Lehmann's bounds on three ¹A₁ levels of He₃H⁵⁺ (triangle with a long tail, R = 1.25 bohr)

Two electrons move in the continuum around fixed nuclei: He(1), He(2) and H form an equilateral triangle of side R, and He(3) is a distance 2R beyond H, on the line from the triangle's centre, where R = 1.25. In atomic units Ĥ = h₁ + h₂ + 1/r₁₂, with h = −∇²/2 − 2/r_He(1) − 2/r_He(2) − 1/r_H − 2/r_He(3). Energies omit the nuclear repulsion, 2·2/1.25 + 4/1.25 + 2/2.5 + 2·4/3.637 ≈ 9.400. The point group is C2v, with He(1) at (0, 0.63, −1.18), He(2) at (0, −0.63, −1.18), H at (0, 0, −0.10) and He(3) at (0, 0, 2.40). In the sector ¹A₁ (totally symmetric), the levels are E₀ ≤ E₁ ≤ …, with each multiplet counted once. Enclose the lowest few together.

Energy bounds are rounded outwards (lower ones and ρ down, upper ones up), and certified gaps are rounded up. Heights above E₀ and their percentages come from the printed bounds.

The states of h below −1.48 are counted by the eigenvalues above 1 of its Birman–Schwinger kernel. Expanding that in 1540 Sturmians, with a bound on the rest, shows that eigenvalue number 18 is at most 0.976, so there are only 17: 8×a₁ + 4×b₂ + 4×b₁ + a₂. Gaussian orbitals |i⟩ approximate those, and 4×a₁ + a₂ + 2×b₂ + 2×b₁ more allow for correlation. Bounds on their residuals prove h ≥ Σ eᵢ|i⟩⟨i| − 1.48(1 − P), where P projects on all 26. These are the main ones used below, with their radius about the centre of charge, their mean inverse distance from each kind of centre (which shows where they sit) and their e:

orbital | √⟨r²⟩ | ⟨1/r_He(1)⟩ | ⟨1/r_H⟩ | ⟨1/r_He(3)⟩ | e
1a₁ | 1.34 | 1.48 | 0.98 | 0.29 | −5.442
1b₂ | 1.54 | 1.50 | 0.77 | 0.28 | −4.067
2a₁ | 2.11 | 0.43 | 0.70 | 1.44 | −3.590
3a₁ | 1.80 | 0.67 | 1.09 | 0.93 | −3.351
4a₁ | 2.3 | 0.62 | 0.59 | 0.36 | −2.395
5a₁ | 2.2 | 0.65 | 0.60 | 0.34 | −2.081
6a₁ | 2.3 | 0.53 | 0.56 | 0.46 | −1.919

Without repulsion a configuration has its bare energy, the sum of its e. A state with an electron outside P is only known to lie above −5.442 − 1.48 = −6.922, a ceiling on every bound from these orbitals. Bazley's projection restores part of the repulsion: by Cauchy–Schwarz, 1/r₁₂ is at least the operator that is (Q r₁₂ Q)⁻¹ on a set Q of configurations and 0 elsewhere, so that replacement lowers every level.

Alone in Q, a configuration is lifted by 1/⟨r₁₂⟩, which is less than its true ⟨1/r₁₂⟩, while the others stay at their bare energies. The lowest few are:

sector | configuration | bare | ⟨r₁₂⟩ | bare + 1/⟨r₁₂⟩ | ⟨1/r₁₂⟩
¹A₁ | (1a₁)² | −5.442 − 5.442 = −10.884 | 1.106 | −9.98 | 1.18
¹A₁ | 1a₁ 2a₁ | −5.442 − 3.590 = −9.032 | 2.839 | −8.68 | 0.478
¹A₁ | 1a₁ 3a₁ | −5.442 − 3.351 = −8.793 | 2.042 | −8.30 | 0.767
¹A₁ | (1b₂)² | −4.067 − 4.067 = −8.134 | 1.366 | −7.40 | 1.05
¹A₁ | 1a₁ 4a₁ | −5.442 − 2.395 = −7.837 | 2.119 | −7.37 | 0.658
¹A₁ | 1a₁ 5a₁ | −5.442 − 2.081 = −7.523 | 2.026 | −7.03 | 0.651
¹A₁ | 1a₁ 6a₁ | −5.442 − 1.919 = −7.361 | 2.414 | −6.95 | 0.539

That projection supplies a ρ ≤ Eₙ. Take the lowest n Ritz functions ψ of K correlated Gaussians, with upper bounds λ and residuals r = (Ĥ − λ)ψ. If their matrix of (Ĥ − x)(Ĥ − ρ) has k negative eigenvalues, then at least k levels lie between x and ρ, so Eₙ₋ₖ > x. That is Lehmann's bound. Even with half its kinetic energy, h is certified to stay above −8.3. So with T the electrons' kinetic energy and any s > 0, Ĥ + c ≥ (T + s)/2 for c = 16.6 + s/2. Dividing the product by Ĥ + c gives a weighted bound, in which (ρ + c)μ takes the place of ‖r‖² when x is near λ, for a certified μ ≥ 2⟨r|(T + s)⁻¹|r⟩. For comparison, "one by one" estimates the gap from applying that to single functions from the top down, each taking as its ρ the better of the result for the level above and Bazley's bound on it.

¹A₁ has 12·13/2 (a₁⊗a₁) + 6·7/2 (b₂⊗b₂) + 6·7/2 (b₁⊗b₁) + 2·3/2 (a₂⊗a₂) = 123 configurations. With Q made from the lowest orbitals:

orbitals | size of Q | E₀ ≥ | E₁ ≥ | E₂ ≥ | E₃ ≥
1 | 1 | −9.980 | −9.032 | −8.793 | −8.134
2 | 2 | −9.949 | −9.032 | −8.793 | −7.837
3 | 4 | −9.947 | −8.793 | −8.676 | −7.837
4 | 7 | −9.938 | −8.689 | −8.120 | −7.837
6 | 12 | −9.915 | −8.688 | −8.116 | −7.523
9 | 21 | −9.911 | −8.687 | −8.106 | −7.361
13 | 38 | −9.903 | −8.686 | −8.084 | −7.338
17 | 57 | −9.901 | −8.686 | −8.077 | −7.336
21 | 83 | −9.873 | −8.685 | −8.071 | −7.296
26 | 123 | −9.852 | −8.685 | −8.048 | −7.275

Take n = 3, ρ = −7.275, s = 5 and c = 19.1. In brackets is each Ritz value's gap to its weighted lower bound, with both rounded outwards:

K | λ₀ | λ₁ | λ₂ | seconds
12 | −9.739 (0.437) | −8.628 (0.873) | −7.930 (1.354) | 0.7
24 | −9.784 (0.121) | −8.661 (0.298) | −7.981 (0.522) | 1.4
48 | −9.794 (0.026) | −8.6771 (0.0494) | −7.998 (0.143) | 4.1
96 | −9.7964 (0.0048) | −8.6796 (0.0071) | −8.002 (0.024) | 14
192 | −9.79679 (0.00058) | −8.6799 (0.0012) | −8.0029 (0.0031) | 54
384 | −9.796837 (0.000073) | −8.67997 (0.00015) | −8.00299 (0.00043) | 200

At K = 384, the certified gaps compare with the estimates from the matrix's diagonal alone:

level | ‖r‖²/(ρ − λ) | unweighted gap | μ(ρ + c)/(ρ − λ) | weighted gap | one by one
E₀ | 0.145/2.521837 ≈ 0.057 | 0.058 | 1.54×10⁻⁵·11.825/2.521837 ≈ 7.2×10⁻⁵ | 0.000073 | 0.00014
E₁ | 0.230/1.40497 ≈ 0.16 | 0.17 | 1.74×10⁻⁵·11.825/1.40497 ≈ 0.00015 | 0.00015 | 0.00029
E₂ | 0.167/0.72799 ≈ 0.23 | 0.23 | 2.56×10⁻⁵·11.825/0.72799 ≈ 0.00042 | 0.00043 | 0.00042

level | leading configurations (uncertified) | best enclosure | height above E₀
E₀ | (1a₁)² 97% | [−9.796910, −9.796837] | —
E₁ | 1a₁ 2a₁ 83%, 1a₁ 3a₁ 15% | [−8.68012, −8.67997] | [1.116717, 1.116940] (±0.010%)
E₂ | 1a₁ 3a₁ 78%, 1a₁ 2a₁ 14% | [−8.00342, −8.00299] | [1.793417, 1.793920] (±0.014%)